The Hartree–Fock weight in 3-fluoropyrrole, from energy moments

3-Fluoropyrrole, C₄H₄FN, is the planar ring NH–CH–C(F)–CH–CH, numbered 1 to 5 in that order, with F6 on C3. The ring atoms lie on a circle in the yz plane, with z pointing from its centre to N1 and numbers increasing from +z towards +y, and outside bonds are radial. It has N1–C2 = 1.37, C2–C3 = 1.38, C3–C4 = 1.42, C4–C5 = 1.39, C5–N1 = 1.37, C3–F6 = 1.33, N–H = 1.01 and C–H = 1.09 Å. Ĥ is the Coulomb Hamiltonian of 8 π electrons (36 more are frozen) in 6 orbitals: π₁² π₂² π₃² π₄² of Hartree–Fock (RHF) in cc-pVDZ, and the 2 virtual π combinations closest to the STO-3G space. Its rounded integrals define a finite-basis problem, not the continuum one. Energies are in mEh, with totals counted from E(RHF) = −307.674 Eh. The Fock levels are π₁ −682 (83% on F6), π₂ −572 (49% on N1), π₃ −349 (40% on C4), π₄ −302 (40% on C2), π₅ 278 (34% on C5) and π₆ 359 (38% on C3). Percentages are uncertified weights of orbitals on atoms and, below, of vectors in excitations i → a of the RHF determinant (only the largest are listed).

ψ is the lowest of 105 ¹A′ states (in Cs), with energy E₀. Bound w = |⟨Φ|ψ⟩|², for the RHF determinant Φ, from its Lanczos coefficients a_k (diagonal) and b_k, which encode its energy moments, and a sharp floor under the second level. Bounds are rounded outwards. Widths are taken from the printed bounds; other table entries, intermediate steps and diagnostics use unrounded values.

As exceptions, (V/D)², the share of the variance and the share of the slack come from the printed numbers.

The second ¹A′ level (44% π₃ → π₅), rounded down, is β = 266. A verified Cholesky factorization of Ĥ − β plus a rank-one term proves that only ψ lies below it (this step needs the whole matrix, and is not timed below). So w is Φ's whole weight below 266. These are the heaviest excitations in ψ, each with the norm V and mean energy D of its part of ĤΦ, and the first-order weight (V/D)² (all uncertified):
excitation | coupling V | energy D | (V/D)² | weight in ψ
π₄² → π₅² | 84 | 665 | 0.016 | 0.016
π₃ π₄ → π₅ π₆ | 86 | 822 | 0.011 | 0.013
π₂ π₄ → π₅ π₆ | 64 | 1064 | 0.0036 | 0.0062
π₃² → π₆² | 67 | 907 | 0.0055 | 0.0058
π₄² → π₆² | 66 | 885 | 0.0056 | 0.0037

Their V² make up 68% of the variance, b₁² = 200.43². With a₁ = 0, Cantelli's inequality gives w ≥ 266²/(266² + 200.43²) ≈ 0.637. Next, a₂ = 901.53, so the Ritz values are 450.765 ∓ √(450.765² + 200.43²) = −42.55 and 944.08. As E₀ is below the first, averaging (Ĥ − 944.08)² in Φ gives w ≤ (200.43² + 944.08²)/986.63² ≈ 0.957 (Gauss). For the other side, the pivots of the Lanczos matrix minus β start from d₁ = −266, with d₂ = 901.53 − 266 + 200.43²/266 = 786.6. Closing the chain with a* = β + b₂²/d₂ = 266 + 355.66²/786.6 = 426.8 makes β an eigenvalue, with the levels −57.6, 266 and 1119.9 (Gauss–Radau) and the lowest eigenvector (1, −0.2872, 0.2109). No spectrum with these moments has less weight below β (Chebyshev–Markov–Stieltjes), so w ≥ 1/(1 + 0.2872² + 0.2109²) ≈ 0.887.

Repeating this for 7 steps (0.2 ms to find a_k and b_k), the lowest levels also enclose E₀ (Lehmann, Ritz). The last column uses the uncertified w = 0.94337:
k | a_k | b_k | d_k | a* | E₀ ≥ | E₀ ≤ | w ≥ | w ≤ | width/(1 − w)
1 | 0 | 200 | −266 | 115 | −151.1 | 0 | 0.637 | 1 | 6.4
2 | 902 | 356 | 787 | 427 | −57.6 | −42.5 | 0.887 | 0.957 | 1.2
3 | 1555 | 624 | 1128 | 611 | −48.7 | −46.2 | 0.932 | 0.948 | 0.28
4 | 1651 | 680 | 1040 | 710 | −47.42 | −46.91 | 0.9405 | 0.9444 | 0.069
5 | 2118 | 891 | 1408 | 830 | −47.15 | −47.03 | 0.9426 | 0.9437 | 0.019
6 | 2136 | 773 | 1305 | 724 | −47.086 | −47.062 | 0.94322 | 0.94347 | 0.0044
7 | 1638 | 893 | 914 | 1138 | −47.0773 | −47.0698 | 0.943317 | 0.943405 | 0.0016

At k = 3, 71% of the slack is in the lower bound, whose spectrum puts 0.025 at 266. The true second level has 2.4×10⁻⁵, and the heaviest excited levels have 0.0092 at 613 (26% π₃ π₄ → π₅²), 0.012 at 626 (20% π₃ π₄ → π₅²) and 0.0084 at 942 (26% π₂ π₄ → π₅ π₆), uncertified. Lowering β to 109 or 16 would leave w ≥ 0.901 or 0.751. Knowing E₀ = −47.07 would give Eckart's w ≥ 266/313.07 ≈ 0.849, and Gordon's w ≤ 1/(1 + (47.07/200.43)²) ≈ 0.948, and then [0.9346, 0.9442] at k = 2, [0.9418, 0.9436] at k = 3 and [0.94308, 0.94342] at k = 4.